Replacing the long-range repulsion in a C₁₁H₁₁ radical with one hexagon by a short-range lower bound

The molecule is C₁₁H₁₁, with the SMILES [CH2]C=CC=Cc1ccccc1. Its 11 carbons, numbered in that order, have one π orbital each, and the 11 bonds are 1–2–…–11 and 6–11. The Hamiltonian is H = −t Σ hᵢⱼ + U Σ nᵢ↑nᵢ↓ + Σ Vᵢⱼ(nᵢ − 1)(nⱼ − 1), where hᵢⱼ = Σσ (c†ᵢσ cⱼσ + h.c.) hops along a bond. Here t = 2.4 eV and U = 8 eV. The geometry is idealized as flat, with bonds of 1.4 Å, regular rings, radial bonds from the rings and 120° angles in the chains; 1–2–3–4, 2–3–4–5, 3–4–5–6 and 4–5–6–11 are trans. The last sum has each pair of atoms once. At r Å apart, Vᵢⱼ is the screened form U/(2√(1 + 0.6117r²)) rounded to 0.01 eV, which at the shortest distances gives 2.70 eV at 1.40 Å, 1.87 eV at 2.42 Å and 1.66 eV at 2.80 Å.

E₀ is the lowest energy of this finite Pariser–Parr–Pople model with 11 π electrons. How much of the repulsion can a short-range model keep, while staying below it as an operator?

Bounds are rounded outwards (lower ones down, upper ones up), and the uniform repulsion W is rounded down. Errors come from the printed numbers.

Up to one-body terms the repulsion is ½Σᵢⱼ Vᵢⱼnᵢnⱼ, with Vᵢᵢ = U. Some of its rows are:
atom 1: 8.00, 2.70, 1.87, 1.31, 1.02, 0.82, 0.78, 0.65, 0.58, 0.59, 0.69
atom 2: 2.70, 8.00, 2.70, 1.87, 1.31, 1.02, 0.98, 0.78, 0.68, 0.69, 0.82
atom 3: 1.87, 2.70, 8.00, 2.70, 1.87, 1.31, 1.16, 0.89, 0.78, 0.82, 1.02
atom 4: 1.31, 1.87, 2.70, 8.00, 2.70, 1.87, 1.66, 1.16, 0.98, 1.02, 1.31
atom 5: 1.02, 1.31, 1.87, 2.70, 8.00, 2.70, 1.87, 1.31, 1.16, 1.31, 1.87
atom 6: 0.82, 1.02, 1.31, 1.87, 2.70, 8.00, 2.70, 1.87, 1.66, 1.87, 2.70

Put xᵢ = nᵢ − 1, so that Σxᵢ = 0; all eigenvalues below are on such neutral vectors. If V − W is positive semidefinite on them, dropping ½x·(V − W)x can only lower the energy. This is Onsager's argument, and it leaves the repulsion W and a one-body potential. The simpler model's ground state, tried in the full H, also gives an upper bound. A uniform on-site W can be as large as V's least eigenvalue, 4.636 eV, whose charge pattern is (0.01, 0.01, −0.05, 0.17, −0.27, 0.55, −0.41, 0.33, −0.30, 0.31, −0.36). With W = 4.63 eV, the dropped term's mean in H's numerical ground state is spread over V's eigenvectors as follows.

eigenvalue v | ⟨x²⟩ along it | ½(v − 4.63)⟨x²⟩
4.636 | 0.6330 | 0.002
4.847 | 0.5345 | 0.058
4.925 | 0.4851 | 0.072
5.080 | 0.4776 | 0.107
5.178 | 0.4564 | 0.125
5.663 | 0.3220 | 0.166
6.575 | 0.2250 | 0.219
7.186 | 0.2129 | 0.272
8.385 | 0.1452 | 0.273
11.938 | 0.0360 | 0.132

A small semidefinite program then chooses, for each of three ranges, a W that is positive semidefinite on neutral vectors and makes that mean nearly least, and V − W ⪰ 0 is checked exactly after rounding. The table has each entry where some W isn't 0.

atom or pair | V | W on-site | W up to one bond | W up to two bonds
1 | 8.00 | 5.84 | 6.85 | 6.97
2 | 8.00 | 4.45 | 5.69 | 6.53
3 | 8.00 | 5.18 | 4.99 | 6.70
4 | 8.00 | 4.46 | 5.59 | 5.60
5 | 8.00 | 5.27 | 5.40 | 6.10
6 | 8.00 | 3.90 | 5.40 | 5.60
7 | 8.00 | 4.97 | 5.64 | 6.11
8 | 8.00 | 4.50 | 6.11 | 6.61
9 | 8.00 | 4.84 | 5.75 | 6.67
10 | 8.00 | 4.44 | 5.81 | 6.15
11 | 8.00 | 5.15 | 5.76 | 5.99
1–2 | 2.70 | 0 | 1.07 | 1.49
2–3 | 2.70 | 0 | 0.18 | 1.42
3–4 | 2.70 | 0 | 0.34 | 0.99
4–5 | 2.70 | 0 | 0.54 | 0.67
5–6 | 2.70 | 0 | 0.41 | 0.79
6–7 | 2.70 | 0 | 0.49 | 0.61
6–11 | 2.70 | 0 | 0.60 | 0.58
7–8 | 2.70 | 0 | 0.82 | 1.17
8–9 | 2.70 | 0 | 0.82 | 1.36
9–10 | 2.70 | 0 | 0.68 | 1.16
10–11 | 2.70 | 0 | 0.78 | 0.81
1–3 | 1.87 | 0 | 0 | 0.85
2–4 | 1.87 | 0 | 0 | 0.23
3–5 | 1.87 | 0 | 0 | 0.43
4–6 | 1.87 | 0 | 0 | 0.10
5–7 | 1.87 | 0 | 0 | 0.13
5–11 | 1.87 | 0 | 0 | 0.33
6–8 | 1.87 | 0 | 0 | 0.11
6–10 | 1.87 | 0 | 0 | −0.05
7–9 | 1.87 | 0 | 0 | 0.45
7–11 | 1.87 | 0 | 0 | 0.03
8–10 | 1.87 | 0 | 0 | 0.30
9–11 | 1.87 | 0 | 0 | 0.26

Each interacting model's energy is certified by Barta's inequality in Lieb's cone of spin-reflection-positive states, in about 0.6 s. The best determinant found gives −19.357 eV, which is 1.971 eV above the last row's upper bound. Errors are measured from that bound, as shares of this correlation energy.

W | largest eigenvalue of V − W | dropped term's mean in H's state | Σ⟨nᵢ↑nᵢ↓⟩ in the simpler model | E₀ ≥ | E₀ ≤ | lower bound's error
none (Hartree) | 11.94 | 9.592 | 2.69 | −33.561 | −18.741 | 621%
uniform on-site | 7.31 | 1.426 | 1.92 | −22.867 | −21.201 | 78%
on-site | 7.08 | 1.180 | 1.88 | −22.598 | −21.228 | 64%
up to one bond | 5.13 | 0.529 | 1.82 | −21.880 | −21.304 | 28%
up to two bonds | 3.08 | 0.191 | 1.79 | −21.525 | −21.323 | 10%
all of V | 0.00 | 0.000 | 1.76 | −21.329 | −21.328 | –

Cutting V off in the fluctuations x, while keeping the one-body potential, isn't safe. Taking U alone or U and the bonds' Vᵢⱼ as W leaves least eigenvalues of −3.36 and −3.96 eV in V − W, and gives energies of about −17.359 and −21.157 eV, both above E₀.